Three particles on a line with contact forces, of masses 3, 2 and 2

In the 1D continuum (ħ = 1), three particles with masses 3, 2 and 2 have
H = p₁²/6 + p₂²/4 + p₃²/4 − δ(x₁₂) − 2δ(x₁₃) − δ(x₂₃).
E is the bottom of the spectrum at zero total momentum, with no exchange symmetry imposed. Here xᵢⱼ = xᵢ − xⱼ.

Final and intermediate bounds are rounded outwards (lower ones down, upper ones up). Percentage gaps come from the printed bounds.

1. Pairs. If the momentum k is conjugate to a separation x, the lowest level of ak² − gδ(x) is −g²/(4a). A sum of such terms is at least the sum of their minima, and repulsions can be dropped. If each particle splits its kinetic energy equally among its pairs, they get a = 5/24, 5/24, 1/4, and E ≥ −(1/(5/24) + 4/(5/24) + 1/(1/4))/4 = −7.

2. Better shares. Each of these momenta is conjugate to its pair's separation, and is squared using p₁ + p₂ + p₃ = 0:
k₁₂ = p₁/4 − 3p₂/4, k₁₂² = p₁²/4 + 3p₂²/4 − 3p₃²/16
k₁₃ = 0.43p₁ − 0.57p₃, k₁₃² = 0.43p₁² − 0.2451p₂² + 0.57p₃²
k₂₃ = 2p₂/3 − p₃/3, k₂₃² = −2p₁²/9 + 2p₂²/3 + p₃²/3
The kinetic energy is at least 0.239k₁₂² + 0.374k₁₃² + 0.243k₂₃², term by term:
p₁²: (1/4)·0.239 + 0.43·0.374 − (2/9)·0.243 ≤ 1/6
p₂²: (3/4)·0.239 − 0.2451·0.374 + (2/3)·0.243 ≤ 1/4
p₃²: −(3/16)·0.239 + 0.57·0.374 + (1/3)·0.243 ≤ 1/4
So E ≥ −(1/0.239 + 4/0.374 + 1/0.243)/4 ≥ −4.749.

3. Local energy. The kinks of ψ = exp(−0.2(6|x₁₂| + 12|x₁₃| + 5|x₂₃|)) cancel every δ. With the particles in a given order, ψ decays along each gap at a rate that sums the coefficients across it. Let Q = Σ (change of rate at a particle)²/(its mass). With rates in units of 0.2, Hψ/ψ = −0.02Q. Up to symmetry the orders are
123: rates 18, 17; Q = 18²/3 + 1²/2 + 17²/2 = 253
132: rates 18, 11; Q = 18²/3 + 7²/2 + 11²/2 = 193
213: rates 11, 17; Q = 11²/2 + 6²/3 + 17²/2 = 217
By Barta's inequality the worst order, 123, gives E ≥ −0.02·253 = −5.06.

4. The same ψ as a trial state. An order's weight is its relative multiplicity (1 unless marked) over the product of its rates:
Σ weights = 1/306 + 1/198 + 1/187 = 23/1683 ≤ 0.013667,
Σ weights·Q = 253/306 + 193/198 + 217/187 = 4985/1683 ≥ 2.9619,
so E ≤ −0.02·2.9619/0.013667 ≤ −4.334.

Result: −4.749 ≤ E ≤ −4.334. Relative to the trial state's total binding, 4.334, the gaps are 61.5% (equal shares), 9.6% (tuned shares) and 16.8% (local energy). Orders equivalent to 123 hold 23.9% of ψ², and those equivalent to 213, with the largest weight, hold 39.1%.

The same argument bounds each pair of fragments. Their largest Q add up to one of these values, each shown for one split:
23 and 1: 5²/2 + 5²/2 = 25
13 and 2: 12²/3 + 12²/2 = 120
12 and 3: 6²/3 + 6²/2 = 30
So the break-up threshold is at least −0.02·120 = −2.4, and the cluster is bound by at least 1.934.

Second case. Three particles with masses 3, 2 and 2 have
H = p₁²/6 + p₂²/4 + p₃²/4 − 4δ(x₁₂) − 3δ(x₁₃) − 6δ(x₂₃).

1. Pairs. If each particle splits its kinetic energy equally among its pairs, they get a = 5/24, 5/24, 1/4, and E ≥ −(16/(5/24) + 9/(5/24) + 36/(1/4))/4 = −66.

2. Better shares. Each of these momenta is conjugate to its pair's separation, and is squared using p₁ + p₂ + p₃ = 0:
k₁₂ = 0.56p₁ − 0.44p₂, k₁₂² = 0.56p₁² + 0.44p₂² − 0.2464p₃²
k₁₃ = p₁/2 − p₃/2, k₁₃² = p₁²/2 − p₂²/4 + p₃²/2
k₂₃ = 0.46p₂ − 0.54p₃, k₂₃² = −0.2484p₁² + 0.46p₂² + 0.54p₃²
The kinetic energy is at least 0.279k₁₂² + 0.214k₁₃² + 0.392k₂₃², term by term:
p₁²: 0.56·0.279 + (1/2)·0.214 − 0.2484·0.392 ≤ 1/6
p₂²: 0.44·0.279 − (1/4)·0.214 + 0.46·0.392 ≤ 1/4
p₃²: −0.2464·0.279 + (1/2)·0.214 + 0.54·0.392 ≤ 1/4
So E ≥ −(16/0.279 + 9/0.214 + 36/0.392)/4 ≥ −47.82.

3. Local energy. The kinks of ψ = exp(−1.2(4|x₁₂| + 3|x₁₃| + 5|x₂₃|)) cancel every δ. With rates in units of 1.2, Hψ/ψ = −0.72Q. Up to symmetry the orders are
123: rates 7, 8; Q = 7²/3 + 1²/2 + 8²/2 = 293/6
132: rates 7, 9; Q = 7²/3 + 2²/2 + 9²/2 = 353/6
213: rates 9, 8; Q = 9²/2 + 1²/3 + 8²/2 = 437/6
By Barta's inequality the worst order, 213, gives E ≥ −0.72·(437/6) = −52.44.

4. The same ψ as a trial state.
Σ weights = 1/56 + 1/63 + 1/72 = 1/21 ≤ 0.047620,
Σ weights·Q = (293/6)/56 + (353/6)/63 + (437/6)/72 = 355/126 ≥ 2.8174,
so E ≤ −0.72·2.8174/0.047620 ≤ −42.59.

Result: −47.82 ≤ E ≤ −42.59. Relative to the trial state's total binding, 42.59, the gaps are 55.0% (equal shares), 12.3% (tuned shares) and 23.1% (local energy). Orders equivalent to 213 hold 29.2% of ψ², and those equivalent to 123, with the largest weight, hold 37.5%.

The same argument bounds each pair of fragments. Their largest Q add up to one of these values, each shown for one split:
23 and 1: 5²/2 + 5²/2 = 25
13 and 2: 3²/3 + 3²/2 = 15/2
12 and 3: 4²/3 + 4²/2 = 40/3
So the break-up threshold is at least −0.72·25 = −18, and the cluster is bound by at least 24.59.